TM gap above band 4 of a square photonic crystal of round rods, with plane group p4

Light in the plane of an infinite crystal obeys −∇²E = (2πν)² εE, for the field perpendicular to the plane, where ν is 1 over the vacuum wavelength. The cell is spanned by perpendicular vectors of length 1. With centres in fractional coordinates, ε = 16 in discs of radius 0.06 centred at (0.2, 1/4), (1/4, 0.8), (3/4, 0.2) and (0.8, 3/4); ε = 16 in discs of radius 0.04 centred at (0, 1/2) and (1/2, 0); and ε = 1 elsewhere. Bound max ν₄(k) and min ν₅(k) over the Brillouin zone.

Bounds, including that on |k|, are rounded outwards (lower ones down, upper ones up). So are the percentages that bound gap/midgap, which come from the printed bounds on ν.

Wave vectors are listed in the reciprocal basis, so exp(2πi G·r) is periodic for integers G = (h, j), and |G|² = h² + j². The discs fill f = 4×π×0.06² ≈ 0.04524 and 2×π×0.04² ≈ 0.01005 of the cell. So ε has mean 1.829 and Fourier coefficients 15 × Σ f F S, where F = 2J₁(x)/x at x = 2π|G| × radius, and S is the mean of exp(−2πi G·r) over the centres. These are the first few, with each entry calculated from unrounded values:

G | G² | x | F | S | coefficient
(1, 0) | 1 | 0.38, 0.25 | 0.982, 0.992 | 0.155, 0 | 0.103
(1, 1) | 2 | 0.53, 0.36 | 0.965, 0.984 | 0, −1 | −0.148
(2, 0) | 4 | 0.75, 0.50 | 0.931, 0.969 | −0.905, 1 | −0.425
(2, 1) | 5 | 0.84, 0.56 | 0.914, 0.961 | −0.448, 0 | −0.278
(1, 2) | 5 | 0.84, 0.56 | 0.914, 0.961 | 0.139, 0 | 0.086
(2, 2) | 8 | 1.07, 0.71 | 0.864, 0.938 | 0.809, 1 | 0.616
(3, 0) | 9 | 1.13, 0.75 | 0.848, 0.931 | −0.405, 0 | −0.233

Write [g] for a function's matrix in the kept plane waves. Ritz's method, with [ε], gives upper bounds. By Cauchy–Schwarz, multiplication by a positive g is at least the operator that is [1/g]⁻¹ on those waves and 0 on the rest. Apply that to g = c − ε, with a constant c > 16. The omitted waves then decouple and see ε = c. So replacing [ε] by c − [1/g]⁻¹ gives lower bounds, so long as each omitted wave has |k + G|² ≥ cν².

Symmetry and time reversal leave 1/4 of the zone, a triangle with corners Γ = (0, 0), M = (1/2, 1/2) and M′ = (1/2, −1/2). There |k| ≤ 0.708, so c = (least omitted |G| − 0.708)²/0.9², rounded down, serves up to ν = 0.9. Where a coarse search puts the edges:

waves | next G² | c | ν₄ at (1/8, −1/8) | ν₅ at Γ | time
13 | 5 | 2.88 | ≤ 0.736, no lower bound | ≤ 0.841, no lower bound | 4 ms
45 | 16 | 13.3 | ≤ 0.681, no lower bound | ≤ 0.777, no lower bound | 7 ms
137 | 45 | 44.4 | [0.632, 0.656] | [0.713, 0.752] | 41 ms
349 | 113 | 121 | [0.6478, 0.6522] | [0.7388, 0.7447] | 0.4 s

With 349 waves, the symmetry points and corners have:

k | vacuum ν² | ν₄ | ν₅
Γ | 0, 1 (×4) | [0.646, 0.651] | [0.738, 0.745]
X = (1/2, 0) | 1/4 (×2), 5/4 (×4) | [0.629, 0.634] | [0.797, 0.804]
M | 1/2 (×4), 5/2 (×8) | [0.523, 0.527] | [0.821, 0.828]

The quadratic form is convex in k. So on a triangle, the top Ritz value in the centre's four lowest states is greatest at a corner, and bounds ν₄ from above. Five triangles give ν₄ ≤ 0.681:

corners | its ν there
Γ, (1/4, 1/4), (1/2, 0) | 0.681, 0.648, 0.648
Γ, (1/2, 0), (1/4, −1/4) | 0.679, 0.659, 0.648
(1/4, −1/4), (1/2, −1/4), M′ | 0.653, 0.600, 0.535
(1/4, −1/4), (1/2, 0), (1/2, −1/4) | 0.639, 0.661, 0.601
(1/4, 1/4), M, (1/2, 0) | 0.643, 0.550, 0.681

For ν₅, take the lower-bound form, replace it by its tangent in k at the centre, and add a large penalty, of rank four, on its own four lowest states there. The least eigenvalue is then at most ν₅², and concave in k, so it's least at a corner. Five triangles give ν₅ ≥ 0.697:

corners | its ν there
Γ, (1/4, 0), (1/4, −1/4) | 0.715, 0.754, 0.766
Γ, (1/4, 1/4), (1/2, 0) | 0.697, 0.769, 0.773
(1/4, −1/4), (1/2, 0), M′ | 0.776, 0.767, 0.800
(1/4, 0), (1/2, 0), (1/4, −1/4) | 0.755, 0.788, 0.767
(1/4, 1/4), M, (1/2, 0) | 0.776, 0.801, 0.763

Now bisect the worst cell repeatedly, each half keeping its parent's bound if that is better.

triangles | max ν₄ ≤ | min ν₅ ≥ | gap/midgap ≥ | time
1 + 1 | 0.712 | 0.666 | not proved | 0.1 s
5 + 5 | 0.681 | 0.697 | 2.3% | 0.5 s
20 + 20 | 0.657 | 0.738 | 11.6% | 2.5 s
80 + 20 | 0.653 | 0.738 | 12.2% | 4.0 s

So 0.653 < ν < 0.738 has no TM mode. Conversely ν₄ ≥ 0.648 at (1/8, 0) and ν₅ ≤ 0.7447 at Γ, which encloses both edges and limits the ratio to 13.9%. Before rounding, the cutoff's uncertainty in those two levels makes up 94% of the enclosures' combined width. Those two Ritz states hold 84% and 67% of their electric energy where ε = 16.

TE modes fill this gap: band 2 runs from below 0.48 at X = (1/2, 0) to above 0.892 at Γ.

With 145 waves and other sizes:

radius | max ν₄ | min ν₅
0.045, 0.025 | [0.726, 0.789] | [0.832, 0.904]
0.055, 0.035 | [0.651, 0.694] | [0.735, 0.800]
0.065, 0.045 | [0.590, 0.623] | [0.661, 0.707]
0.075, 0.055 | [0.544, 0.568] | [0.603, 0.634]